22 + 7 unequal charges on the sphere S² with the Gaussian core exp(−3r²)

29 classical particles lie on the unit sphere in ℝ³: 22 of kind A with charge q = 1 and 7 of kind B with charge q = 2. A pair at chord distance r has the energy qq′ times exp(−3r²). Enclose the lowest total energy E₀.

Bounds are rounded outwards (lower ones down, upper ones up). Unless stated otherwise, gaps come from the printed bounds.

With t = x·y = 1 − r²/2, two unit charges have f(t) = exp(6t − 6). The zonal polynomials of S² are P₁ = t, P₂ = (3t² − 1)/2, P₃ = (5t³ − 3t)/2, P₄ = (35t⁴ − 30t² + 3)/8, … By the addition theorem, Σ_ij z_i z_j P_k(t_ij) ≥ 0 for any weights z.

First take z = q. Then any h = Σ c_k P_k ≤ f with c₁, c₂, … ≥ 0 gives E₀ ≥ [1296c₀ − 50h(1)]/2, as Σq = 36 and Σq² = 50. That is the Delsarte–Yudin problem for M = 648/25 ≈ 25.92 equal particles. If their low multipoles vanished, a particle's partners would have Σ t^j = M⟨t^j⟩ − 1, with the uniform average ⟨t^j⟩, that is −1, 7.64, −1, 4.184, −1, 2.7029, … The best h of degree m touches f at the nodes t of their Gauss or Radau rule, with weights w, and proves 25 Σ w f. The table skips some m, and uses the unrounded t and w.
m | t (w) | f(t) | lower bound
1 | −0.040 (24.92) | 0.001948 | 1.2
2 | −1 (6.2), 0.278 (18.72) | 6.144×10⁻⁶, 0.01311 | 6.1
3 | −0.598 (12.34), 0.507 (12.58) | 6.859×10⁻⁵, 0.05181 | 16.3
4 | −1 (2.72), −0.329 (12.58), 0.608 (9.62) | 6.144×10⁻⁶, 0.0003447, 0.09535 | 23.05
5 | −0.790 (6.71), −0.066 (10.82), 0.679 (7.39) | 2.165×10⁻⁵, 0.001667, 0.1457 | 27.35
8 | −1 (0.5), −0.835 (3.93), −0.398 (7.1), 0.196 (7.81), 0.730 (5.58) | 6.144×10⁻⁶, 1.657×10⁻⁵, 0.0002274, 0.008044, 0.1983 | 29.276

A single h touches f at the same t for all pairs, whatever their charges. Instead give pairs of the kinds a and b their own h_ab = c_ab + Σ G_k[a, b] P_k ≤ f. If the matrices G_k are positive semidefinite, each multipole term T_k = ½ Σ_ij q_i q_j G_k[a_i, a_j] P_k(t_ij) is nonnegative, and E is a constant plus Σ_pairs qq′(f − h_ab) + Σ T_k. A certificate of degree 4, checked in interval arithmetic, is
h_AA = 0.05805 + 0.1633 P₁ + 0.1778 P₂ + 0.1348 P₃ + 0.0622 P₄
h_AB = 0.0556 + 0.1477 P₁ + 0.1585 P₂ + 0.1133 P₃ + 0.0469 P₄
h_BB = 0.05227 + 0.1336 P₁ + 0.1413 P₂ + 0.0958 P₃ + 0.0358 P₄
The G_k pass an exact positivity test, with determinants 1.6×10⁻⁶, 8.9×10⁻⁷, 7.7×10⁻⁵, 2.7×10⁻⁵. The constant is qq′c_ab for each pair, less ½q² Σ_k G_k[a, a] for each particle:
E₀ ≥ 231 × 0.05805 + 308 × 0.0556 + 84 × 0.05227 − 11 × 0.5381 − 14 × 0.4065 = 23.31493.

Semidefinite programs give the best certificates. The middle columns are the dual optimum's nearest shell with at least 0.05 partners, as t (partners), and are uncertified.
degree | A around A | A around B | B around B | lower bound | seconds
1 | −0.021 (21) | −0.046 (22) | −0.07 (6) | 1.2 | 0.09
2 | 0.304 (16.16) | 0.27 (15.82) | 0.236 (4.94) | 6.1 | 0.1
4 | 0.647 (9.02) | 0.592 (6.69) | 0.543 (3.53) | 23.34 | 0.2
6 | 0.767 (6.17) | 0.673 (3.25) | 0.622 (3.48) | 29.181 | 0.3
9 | 0.808 (4.75) | 0.683 (2.26) | 0.634 (3.82) | 29.7888 | 0.5
15 | 0.811 (4.6) | 0.678 (2.25) | 0.636 (3.81) | 29.7978 | 0.9
24 | 0.812 (4.57) | 0.679 (2.24) | 0.635 (3.81) | 29.7988 | 1.7

The best of 800 numerical descents (point group C1) has its nearest pairs in these ranges (up to four in a row).
pairs | t (partners) | energy of all such pairs
A around A | 0.86 to −1 (21) | 17.755141
A around B | 0.74 to 0.64 (2.57), 0.41 to 0.09 (4.57), −0.01 to −0.19 (3.14), −0.27 to −1 (11.71) | 6.951095
B around B | 0.65 to 0.59 (3.43), 0.01 to −0.05 (1.71), −0.22 (0.57), −0.75 (0.29) | 5.165967
So 29.7988 ≤ E₀ ≤ 29.8723. Relative to the correlation energy (the 22.04 saved over random positions), the gap is 2.7% with a single h of degree 8, and with matrices 130% at degree 1, 108% at 2, 30% at 4, 3.1% at 6, 0.38% at 9, 0.34% at 15 and 0.33% at 24.

From unrounded values, the last gap comes from f − h on AB pairs (25%), f − h on BB pairs (12%), T₇ (11%), T₈ (6%) and other terms, each no larger (46% in all). In the degree-24 certificate, the top eigenvectors of G₁, G₂, …, times the charges, weight a B 1.86, 1.83, 1.78, 1.66, 1.46, 1.06, 0.41, −0.54 times as much as an A, against the charge ratio 2.